Consistent marginals for the J₁–J₂ XX chain

Each site n ∈ ℤ has a spin ½, with Pauli matrices Xₙ, Yₙ, Zₙ, and

H = Σₙ [XₙXₙ₊₁ + YₙYₙ₊₁ − 2 (XₙXₙ₊₂ + YₙYₙ₊₂)].

Bound the ground-state energy per site, e, by requiring a cluster's density matrix to look translation invariant.

Gaps and percentages come from the printed, rounded numbers, unless stated otherwise.

On sites 1…5, sharing each term equally among its copies gives

K = (1/4) (X₁X₂ + X₂X₃ + X₃X₄ + X₄X₅ + Y₁Y₂ + Y₂Y₃ + Y₃Y₄ + Y₄Y₅) − (2/3) (X₁X₃ + X₂X₄ + X₃X₅ + Y₁Y₃ + Y₂Y₄ + Y₃Y₅),

whose translates add up to H. The sectors of K begin at −3.823 for even parity of the number of steps down from all spins up and −3.823 for odd. So e ≥ −3.823 (bounds are verified and rounded outwards). Averaged over translations, the true state has the same reduced density matrix (marginal) on sites 1…4 and on 2…5, and minimizing ⟨K⟩ under that condition raises the bound to −3.693. To see what matters, each row below requires one more operator to have the same mean on all its copies in the cluster. Each was picked for its gain and simplicity, from up to 13 tried at that step.

operator | copies' means in the previous optimal density matrix | e ≥ | part of the full gain so far | lost if only this row is dropped (from unrounded values)
ZₙZₙ₊₂ | −0.39, −0.59, −0.39 | −3.793 | 23% | 36%
ZₙZₙ₊₁ | −0.20, −0.08, −0.08, −0.20 | −3.770 | 41% | 11%
XₙXₙ₊₁ | −0.537, −0.510, −0.510, −0.537 | −3.767 | 43% | 23%
YₙYₙ₊₁ | −0.578, −0.529, −0.529, −0.578 | −3.734 | 68% | 28%
XₙXₙ₊₂ | 0.642, 0.686, 0.642 | −3.730 | 72% | 3%

The multipliers of these conditions add terms that cancel between translates. Rounded, they give the certificate

K′ = −0.34 X₁X₂ + 0.84 X₂X₃ + 0.84 X₃X₄ − 0.34 X₄X₅ − 0.38 Y₁Y₂ + 0.88 Y₂Y₃ + 0.88 Y₃Y₄ − 0.38 Y₄Y₅ − 0.76 X₁X₃ − 0.48 X₂X₄ − 0.76 X₃X₅ − 0.67 Y₁Y₃ − 0.66 Y₂Y₄ − 0.67 Y₃Y₅ + 0.26 Z₁Z₃ − 0.52 Z₂Z₄ + 0.26 Z₃Z₅ + 0.33 Z₁Z₂ − 0.33 Z₂Z₃ − 0.33 Z₃Z₄ + 0.33 Z₄Z₅.

The sectors of K′ begin at −3.7323 for even parity and −3.7323 for odd. So e ≥ −3.733. The last row's −3.730 uses the multipliers before rounding, and the full −3.693 uses all the conditions, in separate certificates.

Matrix-product states of bond dimension χ give e ≤ −3.272 (χ = 2), −3.403 (χ = 4), −3.416 (χ = 8), −3.418 (χ = 16) and −3.419 (χ = 32). The best product state found has −3.000, so the correlation energy is about 0.419. The table's three lower bounds impose no condition, equal means for the terms of H, and equal marginals. The gap from the third to −3.419 is given relative to the correlation energy.

cluster | states | no condition | terms of H | marginals | gap | time
1, 2, 3 | 8 | −4.450 | −4.450 | −4.450 | 246% | 0.3 s
1…4 | 16 | −4.452 | −4.450 | −4.450 | 246% | 0.02 s
1…5 | 32 | −3.823 | −3.725 | −3.693 | 65% | 0.03 s
1…6 | 64 | −3.794 | −3.708 | −3.688 | 64% | 0.06 s
1…7 | 128 | −3.655 | −3.592 | −3.576 | 37% | 0.5 s

Hence −3.576 ≤ e ≤ −3.419. The lower bound comes from the marginals on sites 1…7, by a separate certificate that is not printed. On sites 1…7, operators outside H close 9% of the gap left at −3.592.

uncertified mean | optimum on 5 spins | on 7 | trial state
XₙXₙ₊₁ | −0.559 | −0.534 | −0.576
YₙYₙ₊₁ | −0.559 | −0.534 | −0.488
XₙXₙ₊₂ | 0.644 | 0.627 | 0.631
YₙYₙ₊₂ | 0.644 | 0.627 | 0.547
ZₙZₙ₊₂ | −0.312 | −0.298 | −0.250
ZₙZₙ₊₁ | −0.161 | −0.135 | −0.121

The optimum has entropy 1.10 bits on sites 1…5 but 1.47 on 1…4, a drop that no translation-invariant state can have. On 1…7 the drop is 0.53 bits.

With coefficient g on O = YₙYₙ₊₂, equal marginals within sites 1…6 and freshly optimized trial states with χ ≤ 16 give:

g | e ≥ | e ≤ | product state | gap | ⟨O⟩ at the optimum | in the trial state
−0.5 | −3.098 | −3.076 | −3.000 | 29% | 0.146 | 0.088
−1 | −3.209 | −3.139 | −3.000 | 50% | 0.304 | 0.165
−2 | −3.688 | −3.418 | −3.000 | 65% | 0.642 | 0.518
−3 | −4.439 | −4.275 | −4.000 | 60% | 0.832 | 0.919
−4 | −5.316 | −5.215 | −5.000 | 47% | 0.911 | 0.955